An angle-dependent inverse-square term in three dimensions

(a) In polar coordinates in three dimensions, let K = −∇² − 1/r + V(θ)/r² with V = −(1/2) cos θ + (1/4) cos²θ (ħ²/2m = 1). Decide whether K is bounded below, and if so enclose its lowest energy E₀.
(b) As in (a), with V = −(1/2) cos θ + 2 cos²θ.
(c) As in (a), with V = −(1/2) cos θ + 9 cos²θ.

Bounds are rounded outwards (lower ones down, upper ones up). Gaps and percentages come from the rounded numbers as printed.

(a) Let Λ be the lowest level of the angular operator H = L² + V. The radial problem has Λ/r², so by Hardy's inequality K is bounded below if Λ > −1/4, and not if Λ < −1/4. The ground state of H has no node, so work among functions of θ alone. The angular Laplacian is Δψ = ψ″ + ψ′ cot θ, with weight sin θ. With c = cos θ ∈ [−1, 1], V = c²/4 − c/2.

For real W(θ), integrating ‖ψ′ + Wψ‖² by parts gives H = A†A + U, with A = d/dθ + W and U = V + div W − W², where div W = W′ + W cot θ. As A†A ≥ 0, Λ ≥ inf U, and a number lies under U if the difference can be written with no negative term. With W = (bc + a) sin θ, U = b²c⁴ + 2abc³ + (a² − b² + 3b + 1/4)c² + (−2ab + 2a − 1/2)c − a² − b, and inf U is largest near a = 0.234 and b = −0.0915. For W = (23/100 − 7c/80) sin θ,
  div W = −21c²/80 + 23c/50 + 7/80 and W² = −49c⁴/6400 + 161c³/4000 − 7239c²/160000 − 161c/4000 + 529/10000
  U = 49c⁴/6400 − 161c³/4000 + 5239c²/160000 + c/4000 + 173/5000
  U − 17/500 = c²(1 − c)(1043/32000 − 49c/6400) + 3c²/20000 + (c/4000 + 3/5000) ≥ 0
so Λ ≥ 17/500 = 0.034.

Take ψ = 1 + c/4, so that ψ′ = −(1/4) sin θ. Averaging over the normalized measure, ⟨cⁿ⁺²⟩/⟨cⁿ⟩ = (n + 1)/(n + 3) and odd moments vanish, so ⟨c²⟩ = 1/3 and ⟨c⁴⟩ = 1/5. Then
  norm = ⟨c²/16 + c/2 + 1⟩ = 1/48 + 1 = 49/48
  kinetic = ⟨−c²/16 + 1/16⟩ = −1/48 + 1/16 = 1/24
  potential = ⟨c⁴/64 + 3c³/32 − c/2⟩ = 1/320
and Λ ≤ (1/24 + 1/320)/(49/48) = 43/980 < 0.0439.

So K is bounded below. Its Friedrichs extension has E₀ = −1/(1 + 2√(Λ + 1/4))², which increases with Λ: E₀ ≥ −1/(1 + 2√(71/250))² > −0.2344 and E₀ ≤ −1/(1 + 2√(72/245))² < −0.2302.

So −0.2344 ≤ E₀ ≤ −0.2302, a gap of 1.8% of the binding energy. Numerically (uncertified) E₀ ≈ −0.23036. On the same scale the lower bound misses it by 1.8%, and the upper by 0.069%.

(b) With c = cos θ ∈ [−1, 1], V = 2c² − c/2.

With W = (bc + a) sin θ, U = b²c⁴ + 2abc³ + (a² − b² + 3b + 2)c² + (−2ab + 2a − 1/2)c − a² − b, and inf U is largest near a = 0.171 and b = −0.602. For W = (1/6 − 3c/5) sin θ,
  div W = −9c²/5 + c/3 + 3/5 and W² = −9c⁴/25 + c³/5 + 299c²/900 − c/5 + 1/36
  U = 9c⁴/25 − c³/5 − 119c²/900 + c/30 + 103/180
  U − 273/500 = (9/25)(c² − 5c/18 − 1/4)² + (1/50)(c − 5/12)² + 1/4000 ≥ 0
so Λ ≥ 273/500 = 0.546.

Take ψ = 1 + c/6 − c²/4, so that ψ′ = (c/2 − 1/6) sin θ. Averaging over the normalized measure, ⟨cⁿ⁺²⟩/⟨cⁿ⟩ = (n + 1)/(n + 3) and odd moments vanish, so ⟨c²⟩ = 1/3, ⟨c⁴⟩ = 1/5 and ⟨c⁶⟩ = 1/7. Then
  norm = ⟨c⁴/16 − c³/12 − 17c²/36 + c/3 + 1⟩ = 1/80 − 17/108 + 1 = 1847/2160
  kinetic = ⟨−c⁴/4 + c³/6 + 2c²/9 − c/6 + 1/36⟩ = −1/20 + 2/27 + 1/36 = 7/135
  potential = ⟨c⁶/8 − 19c⁵/96 − 65c⁴/72 + 65c³/72 + 11c²/6 − c/2⟩ = 1/56 − 13/72 + 11/18 = 113/252
and Λ ≤ (7/135 + 113/252)/(1847/2160) = 7564/12929 < 0.58505.

So K is bounded below. Its Friedrichs extension has E₀ = −1/(1 + 2√(Λ + 1/4))², which increases with Λ: E₀ ≥ −1/(1 + 2√(199/250))² > −0.12899 and E₀ ≤ −1/(1 + 2√(43185/51716))² < −0.12507.

So −0.12899 ≤ E₀ ≤ −0.12507, a gap of 3.1% of the binding energy. Numerically (uncertified) E₀ ≈ −0.125156. On the same scale the lower bound misses it by 3.1%, and the upper by 0.069%.

(c) With c = cos θ ∈ [−1, 1], V = 9c² − c/2.

With W = (bc + a) sin θ, U = b²c⁴ + 2abc³ + (a² − b² + 3b + 9)c² + (−2ab + 2a − 1/2)c − a² − b, and inf U is largest near a = 0.0917 and b = −2.04. For W = (1/12 − 2c) sin θ,
  div W = −6c² + c/6 + 2 and W² = −4c⁴ + c³/3 + 575c²/144 − c/3 + 1/144
  U = 4c⁴ − c³/3 − 143c²/144 + 287/144
  U − 17/9 = 4c⁴ − c³/3 − 143c²/144 + 5/48 = 4(c² − c/24 − 1/8)² + (1/24)(1 − c) ≥ 0
so Λ ≥ 17/9 > 1.8888.

Take ψ = 1 − 3c²/4, so that ψ′ = (3c/2) sin θ. Averaging over the normalized measure, ⟨cⁿ⁺²⟩/⟨cⁿ⟩ = (n + 1)/(n + 3) and odd moments vanish, so ⟨c²⟩ = 1/3, ⟨c⁴⟩ = 1/5 and ⟨c⁶⟩ = 1/7. Then
  norm = ⟨9c⁴/16 − 3c²/2 + 1⟩ = 9/80 − 1/2 + 1 = 49/80
  kinetic = ⟨−9c⁴/4 + 9c²/4⟩ = −9/20 + 3/4 = 3/10
  potential = ⟨81c⁶/16 − 9c⁵/32 − 27c⁴/2 + 3c³/4 + 9c² − c/2⟩ = 81/112 − 27/10 + 3 = 573/560
and Λ ≤ (3/10 + 573/560)/(49/80) = 741/343 < 2.1604.

So K is bounded below. Its Friedrichs extension has E₀ = −1/(1 + 2√(Λ + 1/4))², which increases with Λ: E₀ ≥ −1/(1 + 2√(77/36))² = −1/(1 + √77/3)² > −0.0650 and E₀ ≤ −1/(1 + 2√(3307/1372))² < −0.0593.

So −0.0650 ≤ E₀ ≤ −0.0593, a gap of 9.5% of the binding energy. Numerically (uncertified) E₀ ≈ −0.05996. On the same scale the lower bound misses it by 8.4%, and the upper by 1.1%.